A quantum dot of 17 unit cubes in three layers

Layer 1:
· A B · ·
· C D · ·
· E F · ·
· · · · ·

Layer 2:
· · · · G
· H I J K
L M N O ·
P · · · ·

Layer 3:
· · · · ·
· · · · ·
· · Q · ·
· · · · ·

Layers are stacked along z, with x to the right and y up the page. Bound the lowest eigenvalue λ of the continuum −∇² in the union of A to Q, with ψ = 0 on its surface. How is the kinetic energy shared between the directions?

Bounds, including the ranges in percent, are rounded outwards (lower ones down, upper ones up). Gaps and those ranges come from the printed bounds.

Enlarging the dot lowers λ, so the enclosing 5×4×3 box gives λ ≥ π²(1/25 + 1/16 + 1/9) ≥ 2.108. The ball of the same volume 17, with a radius just under 1.5951, lies lower too (Faber–Krahn), so λ ≥ π²/1.5951² ≥ 3.879. Along a wall-to-wall chord of length ℓ, the kinetic energy is at least π²/ℓ² per unit probability. Summed over the axis-parallel chords through a point, 1/ℓ² is 1/16 + 1/9 + 1/4 = 61/144 in N; 1/9 + 1/9 + 1/4 = 17/36 in F; 1/16 + 1/4 + 1/4 = 9/16 in H, I and M; 1/9 + 1/4 + 1/4 = 11/18 in C, D and E; 1/16 + 1/4 + 1 = 21/16 in J, K, L and O; 1/9 + 1/4 + 1 = 49/36 in A and B; and no less in G, P and Q. So λ ≥ 61π²/144 ≥ 4.180.

A plane section, which costs at least its own lowest level (certified separately), can replace two of the chords. Each cube then pays for its section and for the chord normal to it.

normal | sections and their lower bounds | a cheapest cube | λ ≥
x | BDFINQ 4.48; ACEHM 4.69; GK, JO, LP 12.33 | I: 4.48 + π²/16 | 5.09
y | EFLMNOQ 4.14; CDHIJK 4.69; AB 12.33; G, P 19.73 | E: 4.14 + π²/9 | 5.23
z | GHIJKLMNOP 3.42; ABCDEF 3.56; Q 19.73 | N: 3.42 + π²/9 | 4.51

The inscribed 2×2×2 box CDEFHIMN gives λ ≤ 3π²/4 ≤ 7.403. A better trial state mixes the normalized ground states of four boxes, each extended by zero: u₁ on CDEFHIMN (2×2×2, level 7.403), u₂ on ABCDEF (2×3×1, level 13.44), u₃ on HIJMNO (3×2×1, level 13.44) and u₄ on FNQ (1×1×3, level 20.84). Where they overlap, (∫uᵢuⱼ, ∫∇uᵢ·∇uⱼ) is (0.486, 2.94) for u₁u₂ and u₁u₃; (0.291, 1.77) for u₁u₄; (0.0769, 0.359) for u₂u₄; (0.307, 1.44) for u₃u₄. These are rounded to the safe side, and ψ = 20u₁ + 2u₂ + 2u₃ + u₄ has ∫ψ² ≥ 499.9356 and ∫|∇ψ|² ≤ 3637.956, so λ ≤ 7.277.

Hersch's method gives each shared face its own number p, and adds p∫ψ² over that face to the energy on one side and −p∫ψ² on the other, which changes nothing in total. Each cube then separates into intervals with these Robin coefficients at their ends (∞ at walls), and λ is at least the lowest cube's level. The table gives each interval's two coefficients and its ground state, with rounded constants and coordinates measured within the cube, and adds up the exact levels, each rounded down.

cube | x ends: ground state | y | z | level ≥
A | (∞, −0.1): sin(1.50x) | (−2.4, ∞): sinh(2.36(1−y)) | (∞, ∞): sin(πz) | 2.26 − 5.56 + 9.86 = 6.56
B | (0.1, ∞): sin(1.63(1−x)) | (−2.5, ∞): sinh(2.46(1−y)) | (∞, ∞): sin(πz) | 2.66 − 6.08 + 9.86 = 6.44
C | (∞, −0.1): sin(1.50x) | (0, 2.4): cos(1.13y) | (∞, 0.2): sin(1.69z) | 2.26 + 1.27 + 2.85 = 6.38
D | (0.1, ∞): sin(1.63(1−x)) | (0.1, 2.5): sin(1.20(1−y) + 0.45) | (∞, −0.1): sin(1.50z) | 2.66 + 1.45 + 2.26 = 6.37
E | (∞, −0.1): sin(1.50x) | (∞, 0): sin(πy/2) | (∞, −0.3): sin(1.35z) | 2.26 + 2.46 + 1.82 = 6.54
F | (0.1, ∞): sin(1.63(1−x)) | (∞, −0.1): sin(1.50y) | (∞, −0.4): sin(1.26z) | 2.66 + 2.26 + 1.59 = 6.51
G | (∞, ∞): sin(πx) | (−3.6, ∞): sinh(3.59(1−y)) | (∞, ∞): sin(πz) | 9.86 − 12.93 + 9.86 = 6.79
H | (∞, −0.1): sin(1.50x) | (−0.1, ∞): sin(1.50(1−y)) | (−0.2, ∞): sin(1.43(1−z)) | 2.26 + 2.26 + 2.05 = 6.57
I | (0.1, 2.4): sin(1.19(1−x) + 0.46) | (0, ∞): cos(πy/2) | (0.1, ∞): sin(1.63(1−z)) | 1.42 + 2.46 + 2.66 = 6.54
J | (−2.4, 3.1): sinh(2.39(1−x) + 1.0) | (−0.1, ∞): sin(1.50(1−y)) | (∞, ∞): sin(πz) | −5.74 + 2.26 + 9.86 = 6.38
K | (−3.1, ∞): sinh(3.09(1−x)) | (∞, 3.6): sin(2.53y) | (∞, ∞): sin(πz) | −9.54 + 6.39 + 9.86 = 6.71
L | (∞, −3.1): sinh(3.09x) | (3.6, ∞): sin(2.53(1−y)) | (∞, ∞): sin(πz) | −9.54 + 6.39 + 9.86 = 6.71
M | (3.1, −0.4): sin(0.866x + 0.27) | (∞, 0.1): sin(1.63y) | (0.3, ∞): sin(1.74(1−z)) | 0.74 + 2.66 + 3.03 = 6.43
N | (0.4, 2.5): sin(1.36(1−x) + 0.50) | (∞, 0): sin(πy/2) | (0.4, 3.6): sin(1.45(1−z) + 0.38) | 1.84 + 2.46 + 2.11 = 6.41
O | (−2.5, ∞): sinh(2.46(1−x)) | (∞, 0.1): sin(1.63y) | (∞, ∞): sin(πz) | −6.08 + 2.66 + 9.86 = 6.44
P | (∞, ∞): sin(πx) | (∞, −3.6): sinh(3.59y) | (∞, ∞): sin(πz) | 9.86 − 12.93 + 9.86 = 6.79
Q | (∞, ∞): sin(πx) | (∞, ∞): sin(πy) | (−3.6, ∞): sinh(3.59(1−z)) | 9.86 + 9.86 − 12.93 = 6.79

Hence λ ≥ 6.37, set by D, which beats the planes' 5.23. Subdividing tightens this. Each row below uses the optimal p on its grid for the lower bound, and Rayleigh–Ritz with piecewise triquadratic functions for the upper one. Graded parts grow as 1:3:5 from both ends.

parts per side | numbers p | functions | lower | upper | gap/upper | time
1 | 23 | 49 | 6.47 | 6.96 | 7.0% | 10 ms
2 equal | 296 | 691 | 6.60 | 6.87 | 3.9% | 40 ms
4 equal | 2816 | 7015 | 6.71 | 6.84 | 1.9% | 0.5 s
4 graded | 2816 | 7015 | 6.747 | 6.828 | 1.2% | 0.6 s
6 graded | 10008 | 25499 | 6.781 | 6.823 | 0.62% | 5.9 s

Let T be the ground state's kinetic energy along one axis. Multiplying that term by t is the same as dividing lengths along the axis by √t, and the new level is at most 6.823 + (t − 1)T.

axis | t | lower | upper | hence
x | 0.64 | 6.008 | 6.073 | T ≤ 2.27
x | 1.44 | 7.59 | 7.71 | T ≥ 1.74
y | 0.64 | 5.944 | 6.018 | T ≤ 2.45
y | 1.44 | 7.680 | 7.772 | T ≥ 1.94
z | 0.64 | 5.788 | 5.866 | T ≤ 2.88
z | 1.44 | 7.848 | 7.936 | T ≥ 2.32

With 6.781 ≤ λ ≤ 6.823, T is 25% to 34% of λ along x (the best trial state has 29.9%), 28% to 37% of λ along y (the best trial state has 32.2%) and 34% to 43% of λ along z (the best trial state has 37.9%).